Casimir inequalities for the spin-(½, 1, 1, ½) Heisenberg four-leg ladder

Each cell n ∈ ℤ has spins aₙ, bₙ, cₙ and dₙ of lengths ½, 1, 1 and ½ (ħ = 1), and

H = Σₙ [2 (aₙ·aₙ₊₁ + bₙ·bₙ₊₁ + cₙ·cₙ₊₁ + dₙ·dₙ₊₁) + aₙ·bₙ + bₙ·cₙ + cₙ·dₙ].

Bound the ground-state energy per cell, e, in exact rationals by adding angular momenta.

Bounds are rounded outwards (lower ones down, upper ones up). The gap and percentages come from the printed bounds.

Averaged over n, let x = ⟨aₙ·aₙ₊₁ + dₙ·dₙ₊₁⟩/2, y = ⟨bₙ·bₙ₊₁ + cₙ·cₙ₊₁⟩/2, z = ⟨aₙ·bₙ + cₙ·dₙ⟩/2 and u = ⟨bₙ·cₙ⟩, so that e = 4x + 4y + 2z + u. A block here is two groups of spins, with one coupling inside each and one between them. The pairs in a group of total length A add up to [A(A + 1) − Σs(s + 1)]/2, and groups of lengths A ≥ B have a scalar product in [−B(A + 1), AB]. A block's lowest level, averaged over its images under the lattice's symmetries, is a linear inequality on the means, and a linear program combines these.

Single bonds give x ≥ −3/4, y ≥ −2, z ≥ −1 and u ≥ −2, so e ≥ −3 − 8 − 2 − 2 = −15.

Blocks of three spins:
- a₂·(a₁ + a₃) ≥ −½×(1 + 1), so x ≥ −1/2 (the last optimum had −3/4).
- a₁·(b₁ + a₂) ≥ −½×(3/2 + 1), so x + z ≥ −5/4 (was −7/4).
- b₂·(b₁ + b₃) ≥ −1×(2 + 1), so y ≥ −3/2 (was −2).
- b₁·(c₁ + b₂) ≥ −1×(2 + 1), so y + u ≥ −3 (was −4).
Then e = 2x + 2(x + z) + 3y + (y + u) ≥ −1 − 5/2 − 9/2 − 3 = −11. An optimal point is x = −1/2, y = −3/2, z = −3/4, u = −3/2.

Blocks of four spins:
- a₂·(a₁ + b₂ + a₃) ≥ −½×(2 + 1), so 2x + z ≥ −3/2 (was −7/4).
- b₂·(b₁ + c₂ + b₃) ≥ −1×(3 + 1), so 2y + u ≥ −4 (was −9/2).
Then e = 2(2x + z) + 2y + (2y + u) ≥ −3 − 3 − 4 = −10. An optimal point is x = −1/2, y = −3/2, z = −1/2, u = −1. Such blocks of five or six gain nothing in x, y, z and u alone.

All two-group blocks of up to six among nine consecutive spins (ordered a₁, b₁, c₁, d₁, a₂, …), with 16 unknowns, stay at −10.

From above, take products of blocks in which two groups at full length are coupled to their least total spin. The projection theorem gives the moments, and a bond between blocks has their product. Periods of 1 and 2 cells were searched.
- Single spins, repeated every two cells: point a₁, c₁, b₂, d₂ up and b₁, d₁, a₂, c₂ down. Then x = −1/4, y = −1, z = −1/2 and u = −1, so e ≤ −7.
- Pairs: nothing lower was found.
- Up to four spins: nothing lower was found.

Numerically, weighted clusters of 10 spins certify e ≥ −10.364 (0.3 s for the best cluster tried), and a matrix-product state of bond dimension 32 certifies e ≤ −8.752 (2 s). The gap between the rational bounds −10 and −7 is 3.00, about 34% of |e| ≈ 8.752.

The matrix-product state has x = −0.395, y = −1.278, z = −0.515 and u = −1.029 (uncertified). Its excess over −10, which includes its own error, is the sum of each inequality's slack times its multiplier:

inequality | slack | multiplier | product
2x + z ≥ −3/2 | 0.195 | 2 | 0.390
y ≥ −3/2 | 0.222 | 2 | 0.444
2y + u ≥ −4 | 0.415 | 1 | 0.415

These products, from the rounded means, add up to 1.249.

With coupling J on the z and u bonds, e = 4x + 4y + 2Jz + Ju. Other blocks then matter too:
- b₂·(b₁ + a₂ + b₃) ≥ −1×(5/2 + 1), so 2y + z ≥ −7/2.
- b₂·(b₁ + a₂ + c₂ + b₃) ≥ −1×(7/2 + 1), so 2y + z + u ≥ −9/2.
- b₁·(a₁ + c₁) ≥ −1×(3/2 + 1), so z + u ≥ −5/2.

J | optimal x, y, z, u | e ≥
0 to 2 | −1/2, −3/2, −1/2, −1 | −8 − 2J
2 to 8 | −1/4, −1, −1, −3/2 | −5 − (7/2)J